Ground-state energy of soft matter in 4 dimensions with the flat-topped repulsion exp(−(r/1.1)³)

Identical classical particles lie in 4 dimensions at mean density 1, with the pair energy v(r) = exp(−(r/1.1)³). They may coincide. Bound e₀, the infimum of the energy per particle e over all periodic configurations, with any cell and any number of particles in it.

Bounds are rounded outwards (lower ones down, upper ones up). Unless stated otherwise, gaps come from the printed bounds, and shares of the gap are rounded so that they add up.

Poisson summation gives, for any smooth and rapidly falling radial h,
e = [ĥ(0) − h(0)]/2 + ½ Σ n (v − h)(r) + ½ Σ m ĥ(k),
where n is the mean number of partners at distance r, m ≥ 0 is the Bragg intensity at |k| > 0 (1 for each reciprocal vector of a lattice), and transforms use exp(−2πik·x). The first term is Cohn and Kumar's bound if h ≤ v and ĥ ≥ 0. Numerically v̂(0) = 8.602, and v̂ dips to −0.079 at k = 0.83, so h = v isn't allowed. The D₄ crystal has its first Bragg shell at 1.189, and putting that at the dip would take (1.189/0.83)⁴ = 4.2 particles per site.

The best trial crystal from a wider scan, and four of its rivals, with each pair on a site costing v(0) = 1. Both v and e use the unrounded r, and e covers all shells, with the tail bounded.
crystal | per site | first three r (n) on other sites | v(r) | e, at most
D₄ | 4 | 1.682 (96), 2.378 (96), 2.913 (384) | 0.0280, 4.07×10⁻⁵, 8.6×10⁻⁹ | 2.8483
D₄ | 5 | 1.778 (120), 2.515 (120), 3.08 (480) | 0.0146, 6.46×10⁻⁶, 2.9×10⁻¹⁰ | 2.8780
A₄* | 4 | 1.547 (40), 1.894 (80), 2.446 (80) | 0.0620, 0.00605, 1.69×10⁻⁵ | 2.983
A₄ | 4 | 1.636 (80), 2.313 (120), 2.833 (240) | 0.0374, 9.17×10⁻⁵, 3.8×10⁻⁸ | 3.001
A₄ | 5 | 1.729 (100), 2.446 (150), 2.995 (300) | 0.0205, 1.69×10⁻⁵, 1.7×10⁻⁹ | 3.028

A certificate of degree 3. With x = 0.5πr² and y = πk²/0.5, the transform takes x, x², x³ times e⁻ˣ to 2 − y, 6 − 6y + y², 24 − 36y + 12y² − y³ times 0.5^(−2) e⁻ʸ. So
h = (0.999 + 0.143x + 0.191x² − 0.0354x³) e⁻ˣ has
ĥ = 0.5^(−2) (1.5814 − 0.0146y − 0.2338y² + 0.0354y³) e⁻ʸ.
Interval arithmetic proves h ≤ v and ĥ ≥ 0. It's nearly tight at r = 0 (v = 1.000, h = 0.9990), r = 1.79 (v = 0.01345, h = 0.01332) and k = 0.85 (ĥ = 0.00037). With ĥ(0) = 6.3256 it gives e₀ ≥ 2.66.

Higher degrees, verified in the same way, with the best of five widths. Gaps are relative to the correlation energy, 1.453, by which the upper bound undercuts the 4.301 of uncorrelated particles. The shells (uncertified) are the first with a weight over 0.001 in the relaxed optimum, the cheapest n, m ≥ 0 that obey Poisson's formula to that degree. No configuration need have them.
degree | x/πr² | r (n) | k (m) | lower bound | gap | seconds (for that width)
3 | 0.5 | 0 (3.46), 1.788 (137) | 0.845 (30.7) | 2.677 | 12% | 0.04
7 | 0.5 | 0 (3.37), 1.744 (118), 2.806 (447) | 0.834 (26.9), 1.342 (102) | 2.7727 | 5.2% | 0.06
15 | 0.5 | 0 (3.35), 1.739 (115), 2.735 (336) | 0.833 (26.5), 1.31 (77.1) | 2.7838 | 4.4% | 0.09
27 | 0.5 | 0 (3.35), 1.739 (115), 2.73 (330) | 0.834 (26.4), 1.309 (75.8) | 2.7842 | 4.4% | 0.1
41 | 0.8 | 0 (3.35), 1.738 (115), 2.73 (329) | 0.833 (26.4), 1.309 (75.7) | 2.7842 | 4.4% | 0.3
So 2.7842 ≤ e₀ ≤ 2.8483.

The gap, from unrounded values, shell by shell in the best trial state:
shell | n or m | share of gap
r = 0 | 3 | under 0.1%
r = 1.682 | 96 | 23.4%
r = 2.378 | 96 | 45.6%
k = 0.841 | 24 | 1.4%
k = 1.189 | 24 | 19.0%
k = 1.456 | 96 | 4.8%
Farther shells supply 5.8%.

The last h also proves e₀ ≥ 3.2842ρ − 0.5 at every density ρ. If no two particles are closer than r₀, h ≤ v is only needed beyond it, and degree 41 gives e ≥ 2.7889 for r₀ = 0.05, e ≥ 2.8023 for r₀ = 0.1 and e ≥ 2.8531 for r₀ = 0.2. So no configuration that keeps all particles 0.2 apart can reach e₀.